Bound states of a network with eight attractive vertices and one lead

The wires are AB, BL, DL, FI, HJ, HK, JL of length 1; AC, BK, CD, CE, CF, EI, FG, FH of length 2. A half-infinite lead starts at G. A continuous ψ has the energy ∫ψ′² + Σαψ(vertex)², with α = −1 at A, B, C, D, E, G, H and L; α = 0 at F; α = 2 at I, J and K. Count the levels λ = −κ² below the continuum, and bound them.

Bounds on λ and κ are rounded outwards (lower ones down, upper ones up), and for the supersolution κ coth κℓ is rounded down and κ/sinh κℓ up. Percentages and factors come from the printed bounds, and are rounded up.

For given vertex values, named after the vertices, the least energy is approached with ψ linear on the wires and nearly constant on the leads:

A²/2 + 3B²/2 + C² + D²/2 + 5F²/2 − G²/2 + 3H²/2 + 7I²/2 + 4J² + 7K²/2 + 2L² − 2AB − AC − BK − 2BL − CD − CE − CF − 2DL − EI − FG − FH − 2FI − 2HJ − 2HK − 2JL
= −(1/2)(G + F)² + (1/2)(A − 2B − C)² + (1/2)(D − C − 2L)² + (7/2)(I − E/7 − 2F/7)² − (1/14)(E + 7C + 2F)² + 3(F + C/6 − H/6)² + 4(J − H/4 − L/4)² + (7/2)(K − B/7 − 2H/7)² − (4/7)(B + 7C/4 + H/4 + 7L/4)² + (11/12)(H + 4C/11)² + (111/22)(C + 11L/74)² + (411/296)L².

With three negative squares, there are exactly three negative levels.

Cutting every wire at its midpoint lowers all levels, and forcing ψ = 0 at a vertex's neighbours raises the lowest. Either way, each attractive vertex is left at the centre of a star, whose κ solves one equation.

vertex | cut star | pinned star
A, D | κ[tanh(κ/2) + tanh(κ)] = 1, κ ≤ 0.888 | unbound: Σ1/ℓ = 3/2 ≥ 1
B, H | κ[2 tanh(κ/2) + tanh(κ)] = 1, κ ≤ 0.745 | unbound: Σ1/ℓ = 5/2 ≥ 1
C | κ[4 tanh(κ)] = 1, κ ≤ 0.522 | unbound: Σ1/ℓ = 2 ≥ 1
E | κ[2 tanh(κ)] = 1, κ ≤ 0.772 | unbound: Σ1/ℓ = 1 ≥ 1
G | κ[1 + tanh(κ)] = 1, κ ≤ 0.64 | κ[1 + coth(2κ)] = 1, κ ≥ 0.398
L | κ[3 tanh(κ/2)] = 1, κ ≤ 0.84 | unbound: Σ1/ℓ = 3 ≥ 1

So −0.789 ≤ λ₁ ≤ −0.158.

For given vertex values, the least energy plus κ²∫ψ² is a quadratic form. Its matrix Q has the diagonal α + κ×(leads) + Σκ coth κℓ and the off-diagonals −κ/sinh κℓ. At κ = 0.68, (κ coth κℓ, κ/sinh κℓ) is (1.149, 0.927) for ℓ = 1; (0.775, 0.374) for ℓ = 2. Rounded down and applied to (50, 40, 21, 45, 17, 5, 5, 9, 3, 10, 6, 36), Q gives

A: 0.924×50 − 0.927×40 − 0.374×21 = 1.266
B: 2.073×40 − 0.927×(50 + 36) − 0.374×6 = 0.954
C: 2.100×21 − 0.374×(50 + 45 + 17 + 5) = 0.342
D: 0.924×45 − 0.374×21 − 0.927×36 = 0.354
E: 0.550×17 − 0.374×(21 + 3) = 0.374
F: 3.474×5 − 0.374×(21 + 5 + 9) − 0.927×3 = 1.499
G: 0.455×5 − 0.374×5 = 0.405
H: 2.073×9 − 0.374×5 − 0.927×(10 + 6) = 1.955
I: 3.924×3 − 0.374×17 − 0.927×5 = 0.779
J: 4.298×10 − 0.927×(9 + 36) = 1.265
K: 3.924×6 − 0.374×40 − 0.927×9 = 0.241
L: 2.447×36 − 0.927×(40 + 45 + 10) = 0.027

Such a positive vector with no negative row (a supersolution) makes Q positive semidefinite, so λ₁ ≥ −0.4624. In general Q has one negative pivot for each level below −κ². Take the pivots from A to L.

At κ = 0.668 they are 0.912, 1.11, 1.78, 0.832, 0.447, 3.34, 0.393, 2.01, 3.25, 3.86, 3.28, 0.0023, and at 0.667 the negative one is L's −0.0093, so −0.4463 ≤ λ₁ ≤ −0.4448.
At κ = 0.454 they are 0.698, 0.428, 0.392, 0.210, −1.37, 3.27, 0.026, 1.58, 3.62, 3.54, 3.05, 0.171, and at 0.453 the negative ones are E's −1.6 and L's −0.038, so −0.20612 ≤ λ₂ ≤ −0.20520.
At κ = 0.366 they are 0.631, 0.158, −2.19, 0.726, 0.256, 2.86, −0.121, 1.65, 2.71, 3.51, 2.61, 0.0049, and at 0.365 the negative ones are C's −2.3, G's −0.12 and L's −0.034, so −0.13396 ≤ λ₃ ≤ −0.13322.

Against those upper bounds, κ² of the deepest cut stars overstates the binding energies by at most 78%, a factor of 3.9 and a factor of 5.3, and the supersolution, with κ set just above the numerical ground state's, overstates the first by at most 4.0%.